Nine protons in the 0h11/2 shell with an attraction in J = 10 pairs alone: bounds on the lowest I = 15/2 level

Nine protons occupy one j = 11/2 orbit, a finite basis of 12 states. In MeV,
H = −n₁₀,
where n_J counts the pairs of angular momentum J = 0, 2, …, 10. The lowest level thus has as many J = 10 pairs as its quantum numbers permit. Bound E, the lowest of the two levels with total spin I = 15/2.

Bounds are rounded outwards (lower ones down, upper ones up). Gaps and percentages come from the printed numbers.

⟨H⟩ depends only on the mean n_J ≥ 0, so minimizing it under any conditions that every state obeys bounds E from below. There are 9·8/2 = 36 pairs, so E ≥ 36·(−1) = −36. Written as a sum over pairs, I² fixes X = 6 n₂ + 20 n₄ + 42 n₆ + 72 n₈ + 110 n₁₀ at I(I + 1) + 9·7·j(j + 1) = 255/4 + 9009/4 = 2316. These sum rules give −21.06, at n₀ = 822/55 and n₁₀ ≈ 21.05.

The square of the rank-k multipole operator (k = 2, …, 11) can't be negative. Recoupled into pairs, it is G_k = 9 + 2 Σ R_k(J) n_J ≥ 0, with R_k(J) = −12{11/2 11/2 J; 11/2 11/2 k} (a 6j symbol). The three holes form pairs too. In a channel of w = 2J + 1 states, reordering the operators counts h_J = n_J + w(1 − 2·9/12) ≥ 0 of them, so n₀ ≥ 1/2, n₂ ≥ 5/2, n₄ ≥ 9/2, n₆ ≥ 13/2, n₈ ≥ 17/2 and n₁₀ ≥ 21/2. With v particles unpaired (the seniority), the quasi-spin Casimir gives n₀ = (9 − v)(5 − v)/24. Only v = 3 occurs here, so n₀ = 1/2.

Of these 17 inequalities the minimum violates ten. Each step imposes the violated one that raises the bound most. Only the closest runners-up are named, and bounds come from the unrounded minima.
1. Imposing n₈ ≥ 17/2 gives E ≥ −15.50, at n₀ ≈ 12.01, n₈ = 17/2 and n₁₀ = 852/55. In its place, G₃ (which was −39) would give −17.76, G₁₁ (which was −21) would give −18.21 and n₆ ≥ 13/2 would give −18.58.
2. Imposing n₆ ≥ 13/2 gives E ≥ −13.01, at n₀ ≈ 7.99, n₆ = 13/2, n₈ = 17/2 and n₁₀ ≈ 13.01. In its place, G₃ (which was −29) would give −13.05, G₁₁ (which was −15) would give −13.55 and n₄ ≥ 9/2 would give −14.68.
3. G₃ = 9 − (6006 n₀ + 3198 n₂ − 1058 n₄ − 2730 n₆ + 294 n₈ + 2574 n₁₀)/3003 is −13.1 there. Imposing G₃ ≥ 0 gives E ≥ −12.00, at n₂ ≈ 4.91, n₄ ≈ 4.09, n₆ = 13/2, n₈ = 17/2 and n₁₀ ≈ 12.00. In its place, n₄ ≥ 9/2 would give −12.20.
4. Imposing n₄ ≥ 9/2 gives E ≥ −11.98, at n₀ ≈ 0.620, n₂ ≈ 3.90, n₄ = 9/2, n₆ = 13/2, n₈ = 17/2 and n₁₀ ≈ 11.98. In its place, n₀ ≥ 1/2 would give −11.99.
5. Imposing n₀ ≤ 1/2 gives E ≥ −11.98, at n₀ = 1/2, n₂ ≈ 4.03, n₄ = 9/2, n₆ = 13/2, n₈ = 17/2 and n₁₀ ≈ 11.97.
Now all 17 hold, and G₃ is no longer tight. The linear program's multipliers give a certificate, in which no term after the first is negative in this sector. Using Σ n_J = 36,
H = −1245/104 + (33/52) h₈ + (9/26) h₆ + (7/52) h₄ + (3/52) (1/2 − n₀) − (1/104) (X − 2316) ≥ −1245/104.
Leaving out one group at a time, the linear program falls to −12.97 without the hole pairs and by just 0.007 (before rounding) without seniority, and can spare the even-rank G_k or the odd-rank G_k.

Trial states in this sector bound E from above. One of greatest G₂, with n_J ≈ 0.50, 3.40, 4.53, 7.20, 8.90, 11.47, gives E ≤ −11.47. The best I = 15/2 vector in 7 determinants (20 ms), with n_J ≈ 0.50, 3.27, 4.50, 7.59, 8.61, 11.52, gives E ≤ −11.52. The best vector's excess of 0.46 MeV over −11.98 comes from the certificate's terms (multiplier times value in the unrounded state), led by (9/26)·1.09 for h₆ (82%) and (33/52)·0.112 for h₈ (15%). The other 3% is rounding and smaller terms.

For O of the form a†a†a† (T1) or a†a†a (T2), the three-body terms of O†O + OO† ≥ 0 cancel, which leaves 28 matrix conditions on the n_J, of size ≤ 6. Step 5 violates five, above all T2 at rank 5/2. That one implies −126 n₀ − 97 n₂ + 135 n₄ + 74 n₆ + 20 n₈ − 71 n₁₀ ≥ 0, where step 5 has −45, and this cut alone gives −11.95. With all 28, a minimum (uncertified) has n_J ≈ 0.50, 3.72, 4.86, 6.50, 8.50, 11.92.
conditions | E ≥ | gap | time
sum rules | −21.06 | 954% | <1 ms
linear program | −11.98 | 46% | 2 ms
+ T1 | −11.98 | 46% | 20 ms
+ T2 | −11.93 | 41% | 50 ms
Gaps to the upper bound are shares of the 1 MeV spread of the pair energies. So −11.93 ≤ E ≤ −11.52 MeV, with the lower bound from the T2 row, whose own certificate isn't printed.

Adding ⟨H⟩ ≤ −11.52 and extremizing each n_J encloses its mean in the true lowest state.
J | linear program | + T1, T2
0 | 0.50 to 0.50 | 0.50 to 0.50
2 | 2.50 to 4.03 | 2.50 to 3.78
4 | 4.50 to 6.27 | 4.50 to 6.12
6 | 6.50 to 7.81 | 6.50 to 7.81
8 | 8.50 to 9.22 | 8.50 to 9.21
10 | 11.52 to 11.98 | 11.52 to 11.93